Ground-state bootstrap of two planar rotors with ferromagnetic coupling

The angles φⱼ have period 2π, and nⱼ = −i ∂/∂φⱼ has no cut-off. H = n₁² + n₂² + V, with
  V = −4 cos 2φ₁ − cos(φ₁ − φ₂) + 2 cos 3φ₁.
Bound the ground energy E₀ on both sides.

Bounds, including derived ones, are rounded outwards (lower ones down, upper ones up). Gaps and growth factors come from the printed numbers.

The ground state is invariant under (φ₁, φ₂) → (−φ₁, −φ₂). For an angle θ, write i[H, θ] = 2κm with [θ, m] = i, and V′ = i[m, V]. The stationarity of m sin tθ is the recursion 2κt⟨m cos tθ m⟩ = ⟨V′ sin tθ⟩ − ½κt³⟨cos tθ⟩. For instance, at t = 1:
  θ = 3φ₁: κ = 9, m = (1/3)n₁, V′ = (8 sin 2φ₁ + sin(φ₁ − φ₂) − 6 sin 3φ₁)/3
    ⟨m cos θ m⟩ = (−6 + 8⟨cos φ₁⟩ − 27⟨cos 3φ₁⟩ + ⟨cos(2φ₁ + φ₂)⟩ − 8⟨cos 5φ₁⟩ − ⟨cos(4φ₁ − φ₂)⟩ + 6⟨cos 6φ₁⟩)/108
  θ = 2φ₁: κ = 4, m = 0.5n₁, V′ = 4 sin 2φ₁ + 0.5 sin(φ₁ − φ₂) − 3 sin 3φ₁
    ⟨m cos θ m⟩ = (8 − 6⟨cos φ₁⟩ − 8⟨cos 2φ₁⟩ + ⟨cos(φ₁ + φ₂)⟩ − 8⟨cos 4φ₁⟩ − ⟨cos(3φ₁ − φ₂)⟩ + 6⟨cos 5φ₁⟩)/32
  θ = φ₁ − φ₂: κ = 2, m = 0.5n₁ − 0.5n₂, V′ = 4 sin 2φ₁ + sin(φ₁ − φ₂) − 3 sin 3φ₁
    ⟨m cos θ m⟩ = 0.125 + 0.5⟨cos(φ₁ + φ₂)⟩ − 0.25⟨cos(φ₁ − φ₂)⟩ − 0.375⟨cos(2φ₁ + φ₂)⟩ − 0.5⟨cos(3φ₁ − φ₂)⟩ − 0.125⟨cos(2φ₁ − 2φ₂)⟩ + 0.375⟨cos(4φ₁ − φ₂)⟩

For a real periodic F, H is the local energy ε = (H exp F)/exp F plus a positive form in the operators ∂ⱼ − ∂ⱼF. Take
  F = 0.69 cos 2φ₁ + 0.2 cos(φ₁ − φ₂) − 0.05 cos 3φ₁
  ∂₁F = −1.38 sin 2φ₁ − 0.2 sin(φ₁ − φ₂) + 0.15 sin 3φ₁
  ∂₂F = 0.2 sin(φ₁ − φ₂)
  ε = −1.00345 + 0.207 cos φ₁ − 1.24 cos 2φ₁ − 0.276 cos(φ₁ + φ₂) − 0.6 cos(φ₁ − φ₂) + 1.55 cos 3φ₁ + 0.03 cos(2φ₁ + φ₂) + 0.9522 cos 4φ₁ + 0.276 cos(3φ₁ − φ₂) + 0.04 cos(2φ₁ − 2φ₂) − 0.207 cos 5φ₁ − 0.03 cos(4φ₁ − φ₂) + 0.01125 cos 6φ₁
A sum of squares proves ε ≥ −3.61, so E₀ ≥ −3.61. With more harmonics,
  F = 0.69 cos 2φ₁ + 0.14 cos(φ₁ + φ₂) + 0.34 cos(φ₁ − φ₂) − 0.18 cos 3φ₁ − 0.06 cos 4φ₁ − 0.02 cos(3φ₁ − φ₂)
  ε = −1.264 + 0.6156 cos φ₁ − 0.0324 cos φ₂ − 0.8816 cos 2φ₁ − 0.2036 cos(φ₁ + φ₂) − 0.4304 cos(φ₁ − φ₂) + 0.38 cos 3φ₁ + 0.1836 cos(2φ₁ + φ₂) + 0.0756 cos(2φ₁ − φ₂) − 0.0134 cos 4φ₁ + 0.2748 cos(3φ₁ + φ₂) + 0.3028 cos(3φ₁ − φ₂) + 0.0196 cos(2φ₁ + 2φ₂) + 0.1212 cos(2φ₁ − 2φ₂) − 0.7452 cos 5φ₁ − 0.0756 cos(4φ₁ + φ₂) − 0.1836 cos(4φ₁ − φ₂) − 0.1854 cos 6φ₁ − 0.0336 cos(5φ₁ + φ₂) − 0.1644 cos(5φ₁ − φ₂) − 0.0272 cos(4φ₁ − 2φ₂) + 0.1296 cos 7φ₁ + 0.0324 cos(6φ₁ − φ₂) + 0.0288 cos 8φ₁ + 0.0144 cos(7φ₁ − φ₂) + 0.002 cos(6φ₁ − 2φ₂)
Now ε ≥ −3.17, so E₀ ≥ −3.17.

At level L, an operator O combines products of up to L of V's exponentials, and of up to L − 1 with one nⱼ. Every state has ⟨O†O⟩ ≥ 0, and the ground state is stationary and has ⟨O†[H, O]⟩ ≥ 0 too. The least and greatest ⟨H⟩ that they allow bound E₀, by exactly checked semidefinite duals. The gap is from the lower bound to the best trial energy, relative to the energy gained from V, −E₀ ≈ 2.68.

L | operators | lower, from ⟨O†O⟩ alone | lower | upper | gap | seconds
1 | 9 | −3.39 | −3.17 | none | 0.18 | 0.07
2 | 39 | −2.695 | −2.6879 | −0.35 | 0.0024 | 0.7
3 | 107 | −2.6836 | −2.6814752 | −1.03 | 3.7×10⁻⁶ | 17

Trial states give E₀ ≤ −2.6734 (a product state) and E₀ ≤ −2.6814654 (all |nⱼ| ≤ 15). With constraints left out at level 2:

restriction | lower | distance from the best trial energy grows by
no exponential multiplies an nⱼ | −2.705 | ×3.7
⟨O†[H, O]⟩ ≥ 0 only at level 1, stationarity kept | −2.694 | ×1.9
no product of two exponentials | −2.737 | ×8.6
no new operator uses 3φ₁ | −2.711 | ×4.6
no new operator uses 2φ₁ | −2.79 | ×17

The constraints bound other means too. The last two columns are uncertified.

mean of | certified at level 2, with ⟨H⟩ ≤ the trial energy | an optimum of ⟨O†O⟩ ≥ 0 at level 1 | product state
cos(φ₁ − φ₂) | [0.537, 0.598] | 0.61 | 0.55
cos 3φ₁ | [−0.5033, −0.4956] | −0.57 | −0.50
cos 2φ₁ | [0.7217, 0.7303] | 0.72 | 0.73
n₁² | [1.551, 1.596] | 1.10 | 1.59
n₁n₂ | [−0.046, −0.030] | −0.023 | 0 within 10⁻⁴
n₂² | [0.191, 0.252] | 0.17 | 0.21

O = 0.6 sin 2φ₁ − sin(φ₁ − φ₂) + 0.2 sin 3φ₁ has zero mean, ⟨O[H, O]⟩ ≤ 0.856 and ⟨O²⟩ ≥ 0.395, so E₁ − E₀ ≤ 2.168 (diagonalization gives 1.252). Second-order perturbation theory gives −2.472, which is provably too high. The harmonic approximation min V + ½Σω, with min V ≈ −7 and ω ≈ 1.39, 8.37, gives −2.12, which is provably too high.